Raising a lower bound one three-body moment at a time: two C–H σ bonds and one lone pair of the methanethiolate ion with its C–S bond stretched to 2.05 Å

The methanethiolate ion (CH₃S⁻, SMILES C[S-]), with its C–S bond stretched from 1.80 to 2.05 Å. Bond lengths in Å: C–H3, C–H5 1.10. We keep 6 electrons in 5 delocalized RHF/def2-SVP orbitals, named by their main parts, and freeze the other 20. Filled in the mean field: 1 = σ(C–H3) + σ(C–H5), 2 = σ(C–H3) − σ(C–H5), 3 = p(S). Empty: 4 = σ*(C–H3) + σ*(C–H5), 5 = σ*(C–H3) − σ*(C–H5).

Let a_p and b_p remove an up and a down electron from orbital p, and E_pq = a_p†a_q + b_p†b_q. Then H = Σ h_pq E_pq + ½ Σ (pq|rs) (E_pq E_rs − δ_qr E_ps) is defined by these rounded integrals, with h_pq = h_qp and (pq|rs) = (qp|rs) = (rs|pq). Any others are set to zero. That can drop small repulsion integrals, apart from their mean field, which we add to h. With that and the rounding, this H is only a model of the active space. Energies are in millihartree.
h11 = −2475, h22 = −2193, h33 = −1354, h44 = −1527, h55 = −1488, h12 = 1, h13 = 15, h14 = −253, h23 = −66, h24 = −3, h25 = −159, h34 = −6, h35 = 19, h45 = 5
(11|11) = 595, (11|22) = 522, (11|33) = 211, (11|44) = 554, (11|55) = 509, (22|22) = 512, (22|33) = 220, (22|44) = 497, (22|55) = 509, (33|33) = 451, (33|44) = 209, (33|55) = 223, (44|44) = 552, (44|55) = 505, (55|55) = 547
(12|12) = 142, (13|13) = 4, (14|14) = 112, (15|15) = 50, (23|23) = 9, (24|24) = 65, (25|25) = 111, (34|34) = 2, (35|35) = 4, (45|45) = 95
(11|13) = −10, (11|14) = 85, (11|23) = 40, (11|25) = 19, (11|34) = 3, (11|35) = −13, (22|12) = 3, (22|13) = −7, (22|14) = 40, (22|23) = 35, (22|25) = 34, (22|34) = 4, (22|35) = −11, (33|12) = −3, (33|13) = 6, (33|14) = 15, (33|23) = −28, (33|24) = 2, (33|25) = 23, (33|34) = −5, (33|35) = 18, (33|45) = −2, (44|13) = −9, (44|14) = 78, (44|23) = 37, (44|25) = 18, (44|34) = 3, (44|35) = −13, (55|12) = 2, (55|13) = −7, (55|14) = 51, (55|23) = 33, (55|25) = 64, (55|34) = 4, (55|35) = −9
(12|13) = 21, (12|15) = −37, (12|23) = −4, (12|24) = −57, (12|34) = −10, (12|35) = 2, (12|45) = 104, (13|15) = −7, (13|23) = −3, (13|24) = −9, (13|34) = −2, (13|45) = 16, (14|25) = 78, (14|34) = −3, (14|35) = 9, (15|23) = 2, (15|24) = 52, (15|34) = 9, (15|35) = −2, (15|45) = −41, (23|24) = 2, (23|25) = −4, (23|35) = −4, (23|45) = −4, (24|34) = 10, (24|35) = −2, (24|45) = −57, (25|34) = −2, (25|35) = 12, (34|45) = −10, (35|45) = 2

E₀ is the lowest energy of this finite-basis H for N↑ = 3 up and N↓ = 3 down electrons. Write u_p = a_p†a_p and d_p = b_p†b_p for the occupations. ⟨H⟩ is linear in the moments, the expectation values of normal-ordered products, which make up the reduced density matrices (RDMs). As H is real, we can take the state to be real, so that a product and its adjoint have the same moment. We also average every state over exchanging up and down, so that ⟨d1⟩ = ⟨u1⟩ and so on. Minimizing ⟨H⟩ over all values of the moments that meet a chosen set of necessary conditions is a semidefinite program, and gives a lower bound (the variational 2-RDM method, or bootstrap).

The N-representability conditions that we impose are:
- Sum rules: ⟨(N↑ − 3)X⟩ = ⟨(N↓ − 3)X⟩ = 0, where X is 1, a_p†a_q or b_p†b_q.
- Products of occupations have the moments of some probability distribution over determinants. Any other moment has the box bounds ±0.5.
- The square O†O has ⟨O†O⟩ ≥ 0 for every real combination O of the operators in a chosen basis, so that their moment matrix ⟨A†B⟩ is positive semidefinite. It has a block for each way of changing N↑ and N↓, up to exchanging them: a†a (with b†b and 1), a†b, aa, ba, a†a†, a†b†, a and a†. Complete blocks give the P (pair), Q (hole pair) and G (particle–hole) conditions.

This H is small enough to diagonalize, so we do that first. To make a trial state, we take the main kets of the exact lowest state, and optimize and round their amplitudes. This trial state, which we don't normalize, gives an upper bound. In its kets, pq creates the singlet pair a_p†b_q† + a_q†b_p†, and pp creates a_p†b_p†.
ψ = 50|11 22 33⟩ − 4|11 33 55⟩ − 3|22 33 44⟩ − 2|11 33 44⟩ + 2|12 33 45⟩ − |22 33 55⟩
Its energy is U ≈ −7012.531, and its correlation energy, counted from its first ket, is 29. The orbitals hold 1.99, 1.98, 2.00, 0.02 and 0.02 electrons, each rounded separately. By the gap we mean U minus the lower bound, and by a gain or loss a rise or fall of the lower bound.

Let T be a product that moves one or two electrons, and let Π project on a pattern of occupations of some spin orbitals that T leaves alone, its spectators. The Cauchy–Schwarz inequality gives |⟨ΠT⟩| ≤ √(⟨ΠT†T⟩⟨ΠTT†⟩), which is the condition from a 2×2 moment matrix. For T = a1†a2, say, T†T = u2(1 − u1) and TT† = u1(1 − u2). So the right side has the probabilities of the determinants that ΠT acts on and leads to, and our distribution gives both. With one spectator for a T that moves two electrons, or two for a T that moves one, the left sides for all the patterns share a single new three-body moment z: the average of T times the spectators' occupations. Each confines z to an interval, and if the intervals don't meet, the minimizer is ruled out.

We start with these operators in the basis:
Complete blocks: a†a†, a†b†
The bound is then −7263.2.

At each step we add one three-body moment with its inequalities. A candidate's conflict is the highest lower end of its intervals minus the lowest upper end, which is never positive in a true state. We work it out for every new moment whose patterns can all occur. Where it is positive, we shortlist the moments with the largest conflicts, the best by a cheap score that uses ψ, and a few at random. We try each candidate by solving again, and keep the best. Those that we show or work through are picked afterwards: the winner, and a random sample of the others. Choices are made before rounding, and ties or very near ties are broken arbitrarily. Gains, losses and computed bounds follow from the rounded gaps, so a very small gain or loss shows as zero. Moments, matrix entries, weights and other diagnostics are each rounded from unrounded values, so they can disagree in the last digits, or show as zero when small. Numbers are computed in floating point unless they are called proved. Proved bounds are rounded outwards, and the windows between them come from the printed numbers, as do percentages. By the minimizer we mean the optimal moments, taken near their analytic centre if they aren't unique.

Step 1. The gap is 250.7. We try 14 candidates, and show 10.
The off-diagonal moments that lower the minimizer's energy most, relative to ψ, are ⟨a4†b4†b5a5⟩ = −0.5 (0.00 in ψ; coefficient 190 in ⟨H⟩, counting every term with this moment), ⟨a4†b5†b4a5⟩ = −0.5 (0.00 in ψ; coefficient 190 in ⟨H⟩), ⟨a1†a4⟩ = 0.07 (0.00 in ψ; coefficient −1012 in ⟨H⟩) and ⟨a2†a5⟩ = 0.09 (0.00 in ψ; coefficient −636 in ⟨H⟩).
The minimizer's likeliest determinants, leaving out mirror images, have these probabilities (and in ψ): u1u2u3d1d2d3 0.95 (0.98), u1u2u3d3d4d5 0.0072 (0.0000), u1u3u4d1d3d4 0.0070 (0.0016), u1u2u3d1d3d5 0.0037 (0.0000), u1u3u5d2d3d4 0.0033 (0.0016), u1u3u4d1d3d5 0.0020 (0.0000), u2u3u4d3d4d5 0.0019 (0.0000).
(a) Take T = a4†b4†b5a5 and z = ⟨u2T⟩. The minimizer has ⟨T⟩ = −0.50 (0.00 in ψ; coefficient 190 in ⟨H⟩).
For u2 = 1, |z| ≤ √(0.00058 × 0.000073) = 0.00.
For u2 = 0, |⟨T⟩ − z| ≤ √(0 × 0.0071) = 0.00, so −0.50 ≤ z ≤ −0.50.
The conflict is 0.50, and adding z gains 89.2.
(b) Take T = a4†b5†b4a5 and z = ⟨u3T⟩. The minimizer has ⟨T⟩ = −0.50 (0.00 in ψ; coefficient 190 in ⟨H⟩).
For u3 = 1, |z| ≤ √(0.0064 × 0.0064) = 0.01.
For u3 = 0, |⟨T⟩ − z| ≤ √(0.000063 × 0.000084) = 0.00, so −0.50 ≤ z ≤ −0.50.
The conflict is 0.49, and adding z gains 80.3.
Other candidates:
T | spectators | conflict | gain
a2†a5 | u4, d1 | 0.016 | 0.3
a4†b4†b5a5 | u1 | 0.50 | 89.2
a2†b5†b4a4 | u1 | 0.14 | 22.2
a2†b5†b4a4 | u3 | 0.14 | 22.2
a2†b5†b4a4 | u5 | 0.14 | 22.2
a2†b5†b4a4 | d1 | 0.14 | 22.2
a2†b5†b4a4 | d2 | 0.14 | 22.3
a4†b5†b4a5 | u2 | 0.49 | 80.5
We keep T = a4†b4†b5a5 with spectator u2.

Step 2. The gap is 161.5. We try 15 candidates, and show 9.
(a) Take T = a2†a5 and z = ⟨u4d5T⟩. The minimizer has ⟨T⟩ = 0.064 (0.00 in ψ; coefficient −636 in ⟨H⟩), ⟨u4T⟩ = −0.007 (0.000 in ψ; coefficient 300 in ⟨H⟩) and ⟨d5T⟩ = −0.010 (0.000 in ψ; coefficient 256 in ⟨H⟩).
For u4 = 1 and d5 = 1, |z| ≤ √(0.0052 × 0.00010) = 0.001.
For u4 = 1 and d5 = 0, |⟨u4T⟩ − z| ≤ √(0.0060 × 0.0047) = 0.005, so −0.012 ≤ z ≤ −0.002.
For u4 = 0 and d5 = 1, |⟨d5T⟩ − z| ≤ √(0.0053 × 0.0061) = 0.006, so −0.016 ≤ z ≤ −0.004.
For u4 = 0 and d5 = 0, |⟨T⟩ − ⟨u4T⟩ − ⟨d5T⟩ + z| ≤ √(0 × 0.95) = 0.000, so −0.081 ≤ z ≤ −0.081.
The conflict is 0.080, and adding z gains 0.9.
(b) Take T = a1†b5†b3a4 and z = ⟨u2T⟩. The minimizer has ⟨T⟩ = 0.00296 (0.0000 in ψ; coefficient 36 in ⟨H⟩).
For u2 = 1, |z| ≤ √(0.00396 × 0.000180) = 0.00084.
For u2 = 0, |⟨T⟩ − z| ≤ √(0.00595 × 0.000194) = 0.00107, so 0.00189 ≤ z ≤ 0.00403.
The conflict is 0.00105, and adding z gains 0.1.
Other candidates:
T | spectators | conflict | gain
a2†a5 | u1, d5 | 0.075 | 0.9
a1†b2†b1a4 | u5 | 0.00068 | 0.0
a2†b4†b5a4 | u1 | 0.11 | 10.6
a2†b5†b4a4 | u1 | 0.12 | 14.3
a2†b5†b4a4 | u5 | 0.12 | 14.3
a4†b5†b4a5 | u1 | 0.50 | 82.3
a4†b5†b4a5 | u2 | 0.50 | 82.3
We keep T = a4†b5†b4a5 with spectator u1.

Step 3. The gap is 79.2. We try 15 candidates, and show 9.
Off the diagonal, the energy is lowered most by ⟨a1†a4⟩ = 0.04 (0.00 in ψ; coefficient −1012 in ⟨H⟩), ⟨a2†b4†b5a4⟩ = 0.12 (0.00 in ψ; coefficient −228 in ⟨H⟩), ⟨a2†b5†b4a4⟩ = 0.12 (0.00 in ψ; coefficient −228 in ⟨H⟩) and ⟨a2†a5⟩ = 0.04 (0.00 in ψ; coefficient −636 in ⟨H⟩).
Take T = a2†b5†b4a4 and z = ⟨d2T⟩. The minimizer has ⟨T⟩ = 0.117 (0.00 in ψ; coefficient −228 in ⟨H⟩).
For d2 = 1, |z| ≤ √(0.00029 × 0.00078) = 0.000.
For d2 = 0, |⟨T⟩ − z| ≤ √(0.0065 × 0) = 0.000, so 0.117 ≤ z ≤ 0.117.
The conflict is 0.117, and adding z gains 14.3.
Other candidates:
T | spectators | conflict | gain
a2†b4†b5a4 | u5 | 0.11 | 11.9
a2†b4†b5a4 | d1 | 0.11 | 11.9
a2†b4†b5a5 | u4 | 0.0035 | 0.0
a2†b5†b4a4 | u1 | 0.12 | 14.3
a2†b5†b4a4 | u3 | 0.12 | 14.0
a2†b5†b4a4 | u5 | 0.12 | 14.3
a2†b5†b4a4 | d1 | 0.12 | 14.3
a2†b5†b4a4 | d3 | 0.12 | 14.0
We keep T = a2†b5†b4a4 with spectator d2.

Step 4. The gap is 64.9. We try 14 candidates, and show 7.
The minimizer's likeliest determinants, leaving out mirror images, have these probabilities (and in ψ): u1u2u3d1d2d3 0.96 (0.98), u3u4u5d3d4d5 0.0093 (0.0000), u1u2u3d3d4d5 0.0053 (0.0000), u1u3u4d1d3d5 0.0046 (0.0000), u2u3u5d3d4d5 0.0012 (0.0000), u2u3u4d2d3d5 0.0010 (0.0000), u2u3u5d2d3d5 0.0007 (0.0004).
(a) Take T = a1†b1†b4a4 and z = ⟨u5T⟩. The minimizer has ⟨T⟩ = −0.108 (−0.06 in ψ; coefficient 224 in ⟨H⟩).
For u5 = 1, |z| ≤ √(0.0093 × 0.00065) = 0.002.
For u5 = 0, |⟨T⟩ − z| ≤ √(0.000093 × 0.96) = 0.009, so −0.117 ≤ z ≤ −0.099.
The conflict is 0.097, and adding z gains 2.5.
(b) Take T = a2†b4†b5a4 and z = ⟨d2T⟩. The minimizer has ⟨T⟩ = 0.107 (0.00 in ψ; coefficient −228 in ⟨H⟩).
For d2 = 1, |z| ≤ √(0.0015 × 0.0016) = 0.002.
For d2 = 0, |⟨T⟩ − z| ≤ √(0.0046 × 0.00033) = 0.001, so 0.106 ≤ z ≤ 0.108.
The conflict is 0.104, and adding z gains 10.9.
Other candidates:
T | spectators | conflict | gain
a1†b2†b5a4 | u2 | 0.087 | 2.1
a1†b2†b5a4 | u5 | 0.086 | 2.1
a2†b4†b5a4 | u3 | 0.10 | 10.9
a2†b4†b5a4 | u5 | 0.10 | 10.9
a2†b4†b5a5 | u1 | 0.0053 | 0.0
We keep T = a2†b4†b5a4 with spectator d2.

Step 5. The gap is 54.0. We try 16 candidates, and show 9.
Off the diagonal, the energy is lowered most by ⟨a1†b2†b5a4⟩ = −0.10 (−0.04 in ψ; coefficient 312 in ⟨H⟩), ⟨d5a2†a5⟩ = −0.07 (0.00 in ψ; coefficient 256 in ⟨H⟩), ⟨a1†a4⟩ = 0.015 (0.000 in ψ; coefficient −1012 in ⟨H⟩) and ⟨a2†a5⟩ = 0.021 (0.000 in ψ; coefficient −636 in ⟨H⟩).
(a) Take T = a3†a5 and z = ⟨d1d2T⟩. The minimizer has ⟨T⟩ = 0.00660 (0.000 in ψ; coefficient 76 in ⟨H⟩), ⟨d1T⟩ = 0.00598 (0.000 in ψ; coefficient −52 in ⟨H⟩) and ⟨d2T⟩ = 0.00855 (0.000 in ψ; coefficient −44 in ⟨H⟩).
For d1 = 1 and d2 = 1, |z| ≤ √(0.0003875 × 0.9707) = 0.01939.
For d1 = 1 and d2 = 0, |⟨d1T⟩ − z| ≤ √(0.000211 × 0.00227) = 0.00069, so 0.00529 ≤ z ≤ 0.00667.
For d1 = 0 and d2 = 1, |⟨d2T⟩ − z| ≤ √(0.00000000067 × 0.00043) = 0.00000, so 0.00855 ≤ z ≤ 0.00855.
For d1 = 0 and d2 = 0, |⟨T⟩ − ⟨d1T⟩ − ⟨d2T⟩ + z| ≤ √(0.000000000011 × 0.0050) = 0.00000, so 0.00793 ≤ z ≤ 0.00793.
The conflict is 0.00188, and adding z gains 0.1.
(b) Take T = a1†b2†b5a4 and z = ⟨d4T⟩. The minimizer has ⟨T⟩ = −0.100 (−0.04 in ψ; coefficient 312 in ⟨H⟩).
For d4 = 1, |z| ≤ √(0.0085 × 0) = 0.000.
For d4 = 0, |⟨T⟩ − z| ≤ √(0 × 0.97) = 0.000, so −0.100 ≤ z ≤ −0.100.
The conflict is 0.100, and adding z gains 3.2.
Other candidates:
T | spectators | conflict | gain
a2†a5 | u1, d5 | 0.078 | 4.8
a2†a5 | d2, d4 | 0.070 | 6.4
a2†a5 | d2, d5 | 0.064 | 4.8
a2†a5 | d4, d5 | 0.12 | 5.7
a1†b2†b5a4 | u2 | 0.10 | 3.3
a2†b2†b5a5 | u4 | 0.12 | 4.6
a1†b3†b5a2 | d1 | 0.00027 | 0.0
We keep T = a2†a5 with spectators d2 and d4.

Step 6. The gap is 47.6. We try 15 candidates, and show 7.
Take T = a1†a2†a5a4 and z = ⟨d2T⟩. The minimizer has ⟨T⟩ = −0.121 (0.00 in ψ; coefficient 104 in ⟨H⟩).
For d2 = 1, |z| ≤ √(0.00049 × 0.98) = 0.022.
For d2 = 0, |⟨T⟩ − z| ≤ √(0.014 × 0.00029) = 0.002, so −0.123 ≤ z ≤ −0.119.
The conflict is 0.097, and adding z gains 6.2.
Other candidates:
T | spectators | conflict | gain
a4†a5 | d1, d4 | 0.022 | 0.0
a1†b1†b4a4 | u5 | 0.082 | 3.6
a1†b2†b5a4 | u2 | 0.093 | 5.2
a1†b2†b5a4 | d1 | 0.091 | 4.0
a2†b2†b5a5 | u4 | 0.091 | 4.4
a1†b5†b4a5 | u2 | 0.078 | 6.2
We keep T = a1†a2†a5a4 with spectator d2.

Step 7. The gap is 41.4. We try 20 candidates, and show 7.
Off the diagonal, the energy is lowered most by ⟨a2†a5⟩ = 0.05 (0.00 in ψ; coefficient −636 in ⟨H⟩), ⟨a1†b2†b5a4⟩ = −0.09 (−0.04 in ψ; coefficient 312 in ⟨H⟩), ⟨a1†b5†b4a5⟩ = 0.09 (0.00 in ψ; coefficient −164 in ⟨H⟩) and ⟨a1†b4†b5a5⟩ = 0.08 (0.00 in ψ; coefficient −164 in ⟨H⟩).
The minimizer's likeliest determinants, leaving out mirror images, have these probabilities (and in ψ): u1u2u3d1d2d3 0.97 (0.98), u3u4u5d3d4d5 0.0054 (0.0000), u1u2u3d2d3d5 0.0027 (0.0000), u2u3u4d3d4d5 0.0026 (0.0000), u1u2u3d2d3d4 0.0024 (0.0000), u1u3u4d1d3d5 0.0023 (0.0000), u2u3u5d3d4d5 0.0020 (0.0000).
Take T = a1†b5†b4a5 and z = ⟨d1T⟩. The minimizer has ⟨T⟩ = 0.087 (0.00 in ψ; coefficient −164 in ⟨H⟩).
For d1 = 1, |z| ≤ √(0.000073 × 0.0029) = 0.000.
For d1 = 0, |⟨T⟩ − z| ≤ √(0.0026 × 0.0027) = 0.003, so 0.084 ≤ z ≤ 0.090.
The conflict is 0.084, and adding z gains 7.3.
Other candidates:
T | spectators | conflict | gain
a4†a5 | u2, d4 | 0.12 | 0.0
a4†a5 | d2, d4 | 0.12 | 0.0
a4†a5 | d2, d5 | 0.12 | 0.0
a1†b2†b5a4 | d1 | 0.084 | 1.7
a1†b3†b1a5 | d2 | 0.0013 | 0.1
a1†b5†b4a5 | u4 | 0.084 | 7.2
We keep T = a1†b5†b4a5 with spectator d1.

Step 8. The gap is 34.1. We try 16 candidates, and show 9.
(a) Take T = a1†b4†b5a4 and z = ⟨d1T⟩. The minimizer has ⟨T⟩ = −0.00335 (0.0000 in ψ; coefficient 0 in ⟨H⟩).
For d1 = 1, |z| ≤ √(0.001294 × 0.00164) = 0.00146.
For d1 = 0, |⟨T⟩ − z| ≤ √(0.00189 × 0.000132) = 0.00050, so −0.00385 ≤ z ≤ −0.00285.
The conflict is 0.00139, and adding z gains 0.0.
(b) Take T = a1†b4†b5a5 and z = ⟨d1T⟩. The minimizer has ⟨T⟩ = 0.069 (0.00 in ψ; coefficient −164 in ⟨H⟩).
For d1 = 1, |z| ≤ √(0.0012 × 0.0015) = 0.001.
For d1 = 0, |⟨T⟩ − z| ≤ √(0.0043 × 0.000012) = 0.000, so 0.069 ≤ z ≤ 0.069.
The conflict is 0.068, and adding z gains 5.7.
Other candidates:
T | spectators | conflict | gain
a1†a4 | d1, d4 | 0.032 | 1.5
a1†b1†b4a4 | u2 | 0.075 | 4.3
a1†b2†b5a4 | u5 | 0.055 | 2.3
a1†b2†b5a4 | d1 | 0.055 | 2.3
a1†b4†b5a5 | u2 | 0.067 | 5.6
a1†b4†b5a5 | u4 | 0.067 | 5.6
a1†b4†b5a5 | d3 | 0.068 | 5.6
We keep T = a1†b4†b5a5 with spectator d1.

Step 9. The gap is 28.38. We try 20 candidates, and show 9.
Off the diagonal, the energy is lowered most by ⟨a1†b2†b5a4⟩ = −0.10 (−0.04 in ψ; coefficient 312 in ⟨H⟩), ⟨a2†a5⟩ = 0.021 (0.000 in ψ; coefficient −636 in ⟨H⟩), ⟨a1†b1†b4a4⟩ = −0.11 (−0.06 in ψ; coefficient 224 in ⟨H⟩) and ⟨d4a1†a4⟩ = −0.033 (0.000 in ψ; coefficient 312 in ⟨H⟩).
(a) Take T = a1†a4 and z = ⟨d1d4T⟩. The minimizer has ⟨T⟩ = −0.002 (0.0000 in ψ; coefficient −1012 in ⟨H⟩), ⟨d1T⟩ = 0.001 (0.0000 in ψ; coefficient 340 in ⟨H⟩) and ⟨d4T⟩ = −0.033 (0.000 in ψ; coefficient 312 in ⟨H⟩).
For d1 = 1 and d4 = 1, |z| ≤ √(0 × 0.00089) = 0.000.
For d1 = 1 and d4 = 0, |⟨d1T⟩ − z| ≤ √(0.00019 × 0.98) = 0.014, so −0.013 ≤ z ≤ 0.015.
For d1 = 0 and d4 = 1, |⟨d4T⟩ − z| ≤ √(0.013 × 0.00019) = 0.002, so −0.035 ≤ z ≤ −0.031.
For d1 = 0 and d4 = 0, |⟨T⟩ − ⟨d1T⟩ − ⟨d4T⟩ + z| ≤ √(0.00088 × 0) = 0.000, so −0.030 ≤ z ≤ −0.030.
The conflict is 0.031, and adding z gains 1.40.
(b) Take T = a1†b1†b4a4 and z = ⟨u5T⟩. The minimizer has ⟨T⟩ = −0.112 (−0.06 in ψ; coefficient 224 in ⟨H⟩).
For u5 = 1, |z| ≤ √(0.012 × 0.00080) = 0.003.
For u5 = 0, |⟨T⟩ − z| ≤ √(0.00094 × 0.98) = 0.030, so −0.142 ≤ z ≤ −0.082.
The conflict is 0.079, and adding z gains 4.99.
Other candidates:
T | spectators | conflict | gain
a1†a4 | d4, d5 | 0.059 | 1.40
a4†a5 | u1, d5 | 0.14 | 0.00
a4†a5 | d1, d5 | 0.14 | 0.00
a4†a5 | d3, d5 | 0.14 | 0.03
a4†a5 | d4, d5 | 0.29 | 0.00
a1†b2†b5a4 | u5 | 0.064 | 2.79
a2†b2†b5a5 | u1 | 0.075 | 3.39
We keep T = a1†b1†b4a4 with spectator u5.

Step 10. The gap is 23.39. We try 20 candidates, and show 10.
The minimizer's likeliest determinants, leaving out mirror images, have these probabilities (and in ψ): u1u2u3d1d2d3 0.97 (0.98), u1u3u4d1d3d4 0.0042 (0.0016), u2u3u4d3d4d5 0.0035 (0.0000), u3u4u5d3d4d5 0.0021 (0.0000), u1u3u5d3d4d5 0.0015 (0.0000), u2u3u4d2d3d4 0.0015 (0.0035), u1u2u3d1d2d5 0.0011 (0.0000).
(a) Take T = a1†a2 and z = ⟨u4d4T⟩. The minimizer has ⟨T⟩ = 0.00006 (0.00000 in ψ; coefficient 4 in ⟨H⟩), ⟨u4T⟩ = −0.00052 (0.0000 in ψ; coefficient 0 in ⟨H⟩) and ⟨d4T⟩ = −0.00207 (0.0000 in ψ; coefficient 0 in ⟨H⟩).
For u4 = 1 and d4 = 1, |z| ≤ √(0.00500 × 0.004668) = 0.00483.
For u4 = 1 and d4 = 0, |⟨u4T⟩ − z| ≤ √(0.000133 × 0.00028) = 0.00019, so −0.00071 ≤ z ≤ −0.00033.
For u4 = 0 and d4 = 1, |⟨d4T⟩ − z| ≤ √(0.000269 × 0.00163) = 0.00066, so −0.00273 ≤ z ≤ −0.00141.
For u4 = 0 and d4 = 0, |⟨T⟩ − ⟨u4T⟩ − ⟨d4T⟩ + z| ≤ √(0.000599 × 0.00162) = 0.00099, so −0.00364 ≤ z ≤ −0.00166.
The conflict is 0.00095, and adding z gains 0.02.
(b) Take T = a1†b1†b5a5 and z = ⟨u4T⟩. The minimizer has ⟨T⟩ = −0.071 (−0.02 in ψ; coefficient 100 in ⟨H⟩).
For u4 = 1, |z| ≤ √(0.0021 × 0.0047) = 0.003.
For u4 = 0, |⟨T⟩ − z| ≤ √(0 × 0.98) = 0.000, so −0.071 ≤ z ≤ −0.071.
The conflict is 0.068, and adding z gains 2.74.
Other candidates:
T | spectators | conflict | gain
a1†a4 | u2, d4 | 0.045 | 1.81
a1†a4 | u3, d4 | 0.044 | 1.77
a1†a4 | u5, d4 | 0.045 | 1.84
a1†a4 | u5, d5 | 0.046 | 1.84
a1†a4 | d2, d5 | 0.047 | 2.14
a1†a4 | d3, d4 | 0.046 | 1.87
a1†a4 | d3, d5 | 0.040 | 1.64
a2†a5 | u1, d2 | 0.0017 | 0.00
We keep T = a1†b1†b5a5 with spectator u4.

Step 11. The gap is 20.65. We try 20 candidates, and show 9.
Off the diagonal, the energy is lowered most by ⟨d4a1†a4⟩ = −0.05 (0.00 in ψ; coefficient 312 in ⟨H⟩), ⟨a2†a5⟩ = 0.026 (0.000 in ψ; coefficient −636 in ⟨H⟩), ⟨a1†b2†b5a4⟩ = −0.072 (−0.039 in ψ; coefficient 312 in ⟨H⟩) and ⟨a1†a2†a5a4⟩ = −0.05 (0.00 in ψ; coefficient 104 in ⟨H⟩).
Take T = a1†a4 and z = ⟨d3d5T⟩. The minimizer has ⟨T⟩ = −0.007 (0.000 in ψ; coefficient −1012 in ⟨H⟩), ⟨d3T⟩ = −0.007 (0.000 in ψ; coefficient 60 in ⟨H⟩) and ⟨d5T⟩ = 0.050 (0.00 in ψ; coefficient 204 in ⟨H⟩).
For d3 = 1 and d5 = 1, |z| ≤ √(0.0049 × 0.0036) = 0.004.
For d3 = 1 and d5 = 0, |⟨d3T⟩ − z| ≤ √(0.00577 × 0.97) = 0.075, so −0.082 ≤ z ≤ 0.068.
For d3 = 0 and d5 = 1, |⟨d5T⟩ − z| ≤ √(0.00054 × 0.0011) = 0.001, so 0.049 ≤ z ≤ 0.051.
For d3 = 0 and d5 = 0, |⟨T⟩ − ⟨d3T⟩ − ⟨d5T⟩ + z| ≤ √(0 × 0.00053) = 0.000, so 0.050 ≤ z ≤ 0.050.
The conflict is 0.046, and adding z gains 1.93.
Other candidates:
T | spectators | conflict | gain
a1†a4 | u2, d4 | 0.050 | 2.03
a1†a4 | u3, d4 | 0.050 | 1.97
a1†a4 | u5, d4 | 0.050 | 2.04
a1†a4 | d2, d5 | 0.052 | 2.36
a1†a4 | d4, d5 | 0.10 | 2.33
a4†a5 | d1, d5 | 0.087 | 0.00
a4†a5 | d4, d5 | 0.17 | 0.01
a1†b3†b2a5 | d1 | 0.00054 | 0.01
We keep T = a1†a4 with spectators d2 and d5.

Step 12. The gap is 18.29. We try 15 candidates, and show 11.
(a) Take T = a4†a5 and z = ⟨u2d5T⟩. The minimizer has ⟨T⟩ = 0.00 (0.0000 in ψ; coefficient 20 in ⟨H⟩), ⟨u2T⟩ = 0.00 (0.0000 in ψ; coefficient 0 in ⟨H⟩) and ⟨d5T⟩ = −0.21 (0.00 in ψ; coefficient 0 in ⟨H⟩).
For u2 = 1 and d5 = 1, |z| ≤ √(0.0012 × 0.0030) = 0.00.
For u2 = 1 and d5 = 0, |⟨u2T⟩ − z| ≤ √(0.0017 × 0.0029) = 0.00, so 0.00 ≤ z ≤ 0.00.
For u2 = 0 and d5 = 1, |⟨d5T⟩ − z| ≤ √(0.0030 × 0.0032) = 0.00, so −0.21 ≤ z ≤ −0.21.
For u2 = 0 and d5 = 0, |⟨T⟩ − ⟨u2T⟩ − ⟨d5T⟩ + z| ≤ √(0.0017 × 0.0028) = 0.00, so −0.21 ≤ z ≤ −0.21.
The conflict is 0.21, and adding z gains 0.04.
(b) Take T = a4†a5 and z = ⟨u3d4T⟩. The minimizer has ⟨T⟩ = 0.00 (0.0000 in ψ; coefficient 20 in ⟨H⟩), ⟨u3T⟩ = 0.00 (0.0000 in ψ; coefficient −8 in ⟨H⟩) and ⟨d4T⟩ = 0.20 (0.00 in ψ; coefficient 0 in ⟨H⟩).
For u3 = 1 and d4 = 1, |z| ≤ √(0.0041 × 0.0086) = 0.01.
For u3 = 1 and d4 = 0, |⟨u3T⟩ − z| ≤ √(0.0024 × 0.0023) = 0.00, so 0.00 ≤ z ≤ 0.00.
For u3 = 0 and d4 = 1, |⟨d4T⟩ − z| ≤ √(0 × 0) = 0.00, so 0.20 ≤ z ≤ 0.20.
For u3 = 0 and d4 = 0, |⟨T⟩ − ⟨u3T⟩ − ⟨d4T⟩ + z| ≤ √(0.00093 × 0.00093) = 0.00, so 0.20 ≤ z ≤ 0.20.
The conflict is 0.20, and adding z gains 0.04.
Other candidates:
T | spectators | conflict | gain
a4†a5 | u1, d4 | 0.20 | 0.04
a4†a5 | u1, d5 | 0.20 | 0.04
a4†a5 | d1, d4 | 0.20 | 0.04
a4†a5 | d2, d4 | 0.20 | 0.04
a4†a5 | d2, d5 | 0.20 | 0.04
a4†a5 | d3, d4 | 0.20 | 0.17
a4†a5 | d4, d5 | 0.41 | 0.04
a1†b3†b4a4 | u2 | 0.00080 | 0.00
a1†b5†b2a4 | u3 | 0.0020 | 0.10
We keep T = a4†a5 with spectators d3 and d4.

Step 13. The gap is 18.12. We try 21 candidates, and show 10.
The minimizer's likeliest determinants, leaving out mirror images, have these probabilities (and in ψ): u1u2u3d1d2d3 0.97 (0.98), u2u3u4d3d4d5 0.0029 (0.0000), u1u3u4d1d3d4 0.0028 (0.0016), u2u3u4d2d3d4 0.0020 (0.0035), u1u3u5d3d4d5 0.0017 (0.0000), u1u3u4d1d3d5 0.0014 (0.0000), u1u3u5d1d3d5 0.0011 (0.0063).
(a) Take T = a2†b2†b5a5 and z = ⟨u3T⟩. The minimizer has ⟨T⟩ = −0.099 (−0.079 in ψ; coefficient 222 in ⟨H⟩).
For u3 = 1, |z| ≤ √(0.00494 × 0.98) = 0.070.
For u3 = 0, |⟨T⟩ − z| ≤ √(0.00050 × 0.00075) = 0.001, so −0.100 ≤ z ≤ −0.098.
The conflict is 0.028, and adding z gains 0.23.
(b) Take T = a2†b2†b5a5 and z = ⟨u4T⟩. The minimizer has ⟨T⟩ = −0.099 (−0.079 in ψ; coefficient 222 in ⟨H⟩).
For u4 = 1, |z| ≤ √(0.0027 × 0.0027) = 0.003.
For u4 = 0, |⟨T⟩ − z| ≤ √(0.00278 × 0.97) = 0.052, so −0.151 ≤ z ≤ −0.047.
The conflict is 0.044, and adding z gains 0.96.
Other candidates:
T | spectators | conflict | gain
a1†a4 | u5, d4 | 0.014 | 0.06
a1†a4 | d1, d2 | 0.018 | 0.11
a1†a4 | d4, d5 | 0.019 | 0.13
a2†a4 | u1, d5 | 0.0064 | 0.01
a1†b2†b5a4 | u2 | 0.018 | 0.39
a2†b2†b5a5 | u1 | 0.040 | 0.81
a1†b3†b4a2 | u3 | 0.00044 | 0.01
a1†b5†b4a4 | d1 | 0.073 | 0.17
We keep T = a2†b2†b5a5 with spectator u4.

Step 14. The gap is 17.16. We try 20 candidates, and show 8.
(a) Take T = a1†a4 and z = ⟨d1d2T⟩. The minimizer has ⟨T⟩ = 0.0198 (0.000 in ψ; coefficient −1012 in ⟨H⟩), ⟨d1T⟩ = 0.0207 (0.000 in ψ; coefficient 340 in ⟨H⟩) and ⟨d2T⟩ = 0.0199 (0.000 in ψ; coefficient 160 in ⟨H⟩).
For d1 = 1 and d2 = 1, |z| ≤ √(0 × 0.98) = 0.0000.
For d1 = 1 and d2 = 0, |⟨d1T⟩ − z| ≤ √(0.00264 × 0.0050) = 0.0036, so 0.0171 ≤ z ≤ 0.0243.
For d1 = 0 and d2 = 1, |⟨d2T⟩ − z| ≤ √(0.0055 × 0.00018) = 0.0010, so 0.0189 ≤ z ≤ 0.0209.
For d1 = 0 and d2 = 0, |⟨T⟩ − ⟨d1T⟩ − ⟨d2T⟩ + z| ≤ √(0.0034 × 0.00189) = 0.0025, so 0.0183 ≤ z ≤ 0.0233.
The conflict is 0.0189, and adding z gains 0.12.
(b) Take T = a1†b5†b4a4 and z = ⟨d3T⟩. The minimizer has ⟨T⟩ = −0.066 (0.00 in ψ; coefficient 0 in ⟨H⟩).
For d3 = 1, |z| ≤ √(0.0057 × 0.0049) = 0.005.
For d3 = 0, |⟨T⟩ − z| ≤ √(0 × 0.00083) = 0.000, so −0.066 ≤ z ≤ −0.066.
The conflict is 0.061, and adding z gains 0.14.
Other candidates:
T | spectators | conflict | gain
a1†a4 | d2, d4 | 0.010 | 0.03
a1†b2†b5a4 | d1 | 0.022 | 0.63
a1†b4†b2a5 | u4 | 0.0030 | 0.29
a3†b4†b5a4 | u5 | 0.038 | 0.88
a3†b4†b5a4 | d1 | 0.038 | 0.88
a3†b4†b5a4 | d2 | 0.038 | 0.88
We keep T = a3†b4†b5a4 with spectator u5.

Step 15. The gap is 16.28. We try 20 candidates, and show 9.
(a) Take T = a2†a4 and z = ⟨d1d2T⟩. The minimizer has ⟨T⟩ = −0.055 (0.00 in ψ; coefficient −12 in ⟨H⟩), ⟨d1T⟩ = −0.055 (0.00 in ψ; coefficient 0 in ⟨H⟩) and ⟨d2T⟩ = −0.056 (0.00 in ψ; coefficient 0 in ⟨H⟩).
For d1 = 1 and d2 = 1, |z| ≤ √(0.00020 × 0.98) = 0.014.
For d1 = 1 and d2 = 0, |⟨d1T⟩ − z| ≤ √(0.0041 × 0.0011) = 0.002, so −0.057 ≤ z ≤ −0.053.
For d1 = 0 and d2 = 1, |⟨d2T⟩ − z| ≤ √(0.0044 × 0.0010) = 0.002, so −0.058 ≤ z ≤ −0.054.
For d1 = 0 and d2 = 0, |⟨T⟩ − ⟨d1T⟩ − ⟨d2T⟩ + z| ≤ √(0.00029 × 0) = 0.000, so −0.056 ≤ z ≤ −0.056.
The conflict is 0.042, and adding z gains 0.16.
(b) Take T = a1†b2†b5a4 and z = ⟨d1T⟩. The minimizer has ⟨T⟩ = −0.071 (−0.039 in ψ; coefficient 312 in ⟨H⟩).
For d1 = 1, |z| ≤ √(0.00245 × 0.98) = 0.049.
For d1 = 0, |⟨T⟩ − z| ≤ √(0.0034 × 0.00019) = 0.001, so −0.072 ≤ z ≤ −0.070.
The conflict is 0.021, and adding z gains 0.61.
Other candidates:
T | spectators | conflict | gain
a2†a4 | u1, d4 | 0.045 | 0.09
a2†a4 | u5, d4 | 0.044 | 0.09
a2†a4 | d2, d4 | 0.046 | 0.10
a2†a4 | d4, d5 | 0.075 | 0.26
a1†b2†b5a4 | d4 | 0.024 | 0.67
a1†b5†b4a4 | u5 | 0.062 | 0.14
a3†b5†b4a4 | u1 | 0.027 | 0.57
We keep T = a1†b2†b5a4 with spectator d4.

With 15 three-body moments, the bound is −7028.14 and the gap is 15.61. We stop here to keep the program small. This is what each of the earlier moments is now worth:
T | spectators | gain when added | loss if removed now
a4†b4†b5a5 | u2 | 89.2 | 87.1
a4†b5†b4a5 | u1 | 82.3 | 87.7
a2†b5†b4a4 | d2 | 14.3 | 15.6
a2†b4†b5a4 | d2 | 10.9 | 21.4
a2†a5 | d2, d4 | 6.4 | 8.31
a1†a2†a5a4 | d2 | 6.2 | 4.06
a1†b5†b4a5 | d1 | 7.3 | 10.23
a1†b4†b5a5 | d1 | 5.7 | 8.46
a1†b1†b4a4 | u5 | 4.99 | 3.48
a1†b1†b5a5 | u4 | 2.74 | 2.30
a1†a4 | d2, d5 | 2.36 | 2.67
a4†a5 | d3, d4 | 0.17 | 0.10
a2†b2†b5a5 | u4 | 0.96 | 0.99
a3†b4†b5a4 | u5 | 0.88 | 0.85
For comparison, complete P, Q and G conditions with our distribution over determinants but none of these inequalities would leave a gap of 2.426. Adding the T1 and T2 conditions as well, ⟨O†O + OO†⟩ ≥ 0 for every cubic O, would leave 1.528.

The sum-of-squares certificate for the conditions that we chose, rounded to rational numbers and verified in exact arithmetic, proves E₀ ≥ −7028.14.

With the trial state, we have proved −7028.14 ≤ E₀ ≤ −7012.53, a window of 15.61, or 54% of ψ's correlation energy. Our earlier diagonalization gave E₀ ≈ −7014.06, so the lower bound is off by 14.08 and the upper by 1.53.